Lehmann's bounds on three ¹Σ⁺ levels of LiHe₂H⁶⁺ (line with spacings R, 2R and R, R = 1.25 bohr)

Two electrons move in the continuum around fixed nuclei: He(1), Li, He(2) and H lie on a line in that order, with spacings R, 2R and R, where R = 1.25. In atomic units Ĥ = h₁ + h₂ + 1/r₁₂, with h = −∇²/2 − 2/r_He(1) − 3/r_Li − 2/r_He(2) − 1/r_H. Energies omit the nuclear repulsion, 2/1.25 + 6/1.25 + 6/2.5 + 3/3.75 + 4/3.75 + 2/5 ≈ 11.067. The point group is C∞v, of whose rotations about the z axis only multiples of 45° are used to sort the states. In the sector ¹Σ⁺ (totally symmetric), the levels are E₀ ≤ E₁ ≤ …, with each multiplet counted once. Enclose the lowest few together.

Energy bounds are rounded outwards (lower ones and ρ down, upper ones up), and certified gaps are rounded up. Heights above E₀ and their percentages come from the printed bounds.

The states of h below −1.82 are counted by the eigenvalues above 1 of its Birman–Schwinger kernel. Expanding that in 1540 Sturmians, with a bound on the rest, shows that eigenvalue number 19 is at most 0.966, so there are only 18: 8×σ + 4×π + δ. Gaussian orbitals |i⟩ approximate those, and 5×σ + 3×π more allow for correlation. Bounds on their residuals prove h ≥ Σ eᵢ|i⟩⟨i| − 1.82(1 − P), where P projects on all 29. These are the main ones used below, with their radius about the centre of charge, their mean inverse distance from each kind of centre (which shows where they sit) and their e:

orbital | √⟨r²⟩ | ⟨1/r_He(1)⟩ | ⟨1/r_Li⟩ | ⟨1/r_He(2)⟩ | ⟨1/r_H⟩ | e
1σ | 1.05 | 0.88 | 2.93 | 0.39 | 0.26 | −7.214
2σ | 1.99 | 2.06 | 1.02 | 0.32 | 0.22 | −4.828
3σ | 1.90 | 0.32 | 0.43 | 1.97 | 0.80 | −4.533
4σ | 1.7 | 0.45 | 0.84 | 0.67 | 0.51 | −3.248
5σ | 2.5 | 0.46 | 0.52 | 0.60 | 0.73 | −2.665
6σ | 2.6 | 0.60 | 0.59 | 0.63 | 0.64 | −2.426

Without repulsion a configuration has its bare energy, the sum of its e. A state with an electron outside P is only known to lie above −7.214 − 1.82 = −9.034, a ceiling on every bound from these orbitals. Bazley's projection restores part of the repulsion: by Cauchy–Schwarz, 1/r₁₂ is at least the operator that is (Q r₁₂ Q)⁻¹ on a set Q of configurations and 0 elsewhere, so that replacement lowers every level.

Alone in Q, a configuration is lifted by 1/⟨r₁₂⟩, which is less than its true ⟨1/r₁₂⟩, while the others stay at their bare energies. The lowest few are:

sector | configuration | bare | ⟨r₁₂⟩ | bare + 1/⟨r₁₂⟩ | ⟨1/r₁₂⟩
¹Σ⁺ | (1σ)² | −7.214 − 7.214 = −14.428 | 0.7532 | −13.10 | 1.82
¹Σ⁺ | 1σ 2σ | −7.214 − 4.828 = −12.042 | 1.248 | −11.24 | 1.08
¹Σ⁺ | 1σ 3σ | −7.214 − 4.533 = −11.747 | 2.653 | −11.37 | 0.421
¹Σ⁺ | 1σ 4σ | −7.214 − 3.248 = −10.462 | 1.901 | −9.94 | 0.787
¹Σ⁺ | 1σ 5σ | −7.214 − 2.665 = −9.879 | 2.706 | −9.51 | 0.505
¹Σ⁺ | (2σ)² | −4.828 − 4.828 = −9.656 | 1.178 | −8.81 | 1.26
¹Σ⁺ | 1σ 6σ | −7.214 − 2.426 = −9.640 | 2.559 | −9.25 | 0.599

That projection supplies a ρ ≤ Eₙ. Take the lowest n Ritz functions ψ of K correlated Gaussians, with upper bounds λ and residuals r = (Ĥ − λ)ψ. If their matrix of (Ĥ − x)(Ĥ − ρ) has k negative eigenvalues, then at least k levels lie between x and ρ, so Eₙ₋ₖ > x. That is Lehmann's bound. Even with half its kinetic energy, h is certified to stay above −14.1. So with T the electrons' kinetic energy and any s > 0, Ĥ + c ≥ (T + s)/2 for c = 28.2 + s/2. Dividing the product by Ĥ + c gives a weighted bound, in which (ρ + c)μ takes the place of ‖r‖² when x is near λ, for a certified μ ≥ 2⟨r|(T + s)⁻¹|r⟩. For comparison, "one by one" estimates the gap from applying that to single functions from the top down, each taking as its ρ the better of the result for the level above and Bazley's bound on it.

¹Σ⁺ has 13·14/2 (σ⊗σ) + 7·8/2 (π⊗π) + 1·2/2 (δ⊗δ) = 120 configurations. With Q made from the lowest orbitals:

orbitals | size of Q | E₀ ≥ | E₁ ≥ | E₂ ≥ | E₃ ≥
1 | 1 | −13.101 | −12.042 | −11.747 | −10.462
2 | 3 | −13.072 | −11.747 | −11.193 | −10.462
3 | 6 | −13.068 | −11.382 | −11.159 | −10.462
5 | 7 | −13.061 | −11.382 | −11.159 | −10.462
7 | 16 | −13.027 | −11.371 | −11.155 | −9.885
11 | 31 | −13.023 | −11.369 | −11.129 | −9.875
18 | 47 | −13.008 | −11.368 | −11.120 | −9.856
24 | 77 | −12.995 | −11.367 | −11.105 | −9.854
29 | 120 | −12.899 | −11.365 | −11.042 | −9.819

Take n = 3, ρ = −9.819, s = 10 and c = 33.2. In brackets is each Ritz value's gap to its weighted lower bound, with both rounded outwards:

K | λ₀ | λ₁ | λ₂ | seconds
12 | −12.708 (1.858) | −11.213 (2.829) | −10.843 (2.720) | 0.6
24 | −12.758 (0.318) | −11.318 (1.000) | −10.937 (1.228) | 1.2
48 | −12.770 (0.064) | −11.353 (0.193) | −10.970 (0.307) | 2.7
96 | −12.7735 (0.0080) | −11.3590 (0.0379) | −10.977 (0.033) | 9.4
192 | −12.7739 (0.0012) | −11.3601 (0.0031) | −10.9783 (0.0043) | 32
384 | −12.77400 (0.00012) | −11.36027 (0.00039) | −10.97839 (0.00051) | 130

At K = 384, the certified gaps compare with the estimates from the matrix's diagonal alone:

level | ‖r‖²/(ρ − λ) | unweighted gap | μ(ρ + c)/(ρ − λ) | weighted gap | one by one
E₀ | 0.527/2.95500 ≈ 0.18 | 0.18 | 1.34×10⁻⁵·23.381/2.95500 ≈ 0.00011 | 0.00012 | 0.00021
E₁ | 0.556/1.54127 ≈ 0.36 | 0.37 | 2.54×10⁻⁵·23.381/1.54127 ≈ 0.00039 | 0.00039 | 0.0015
E₂ | 0.605/1.15939 ≈ 0.52 | 0.53 | 2.44×10⁻⁵·23.381/1.15939 ≈ 0.00049 | 0.00051 | 0.00049

level | leading configurations (uncertified) | best enclosure | height above E₀
E₀ | (1σ)² 95% | [−12.77412, −12.77400] | —
E₁ | 1σ 3σ 92%, 1σ 2σ 7% | [−11.36066, −11.36027] | [1.41334, 1.41385] (±0.018%)
E₂ | 1σ 2σ 88%, 1σ 3σ 6% | [−10.97890, −10.97839] | [1.79510, 1.79573] (±0.018%)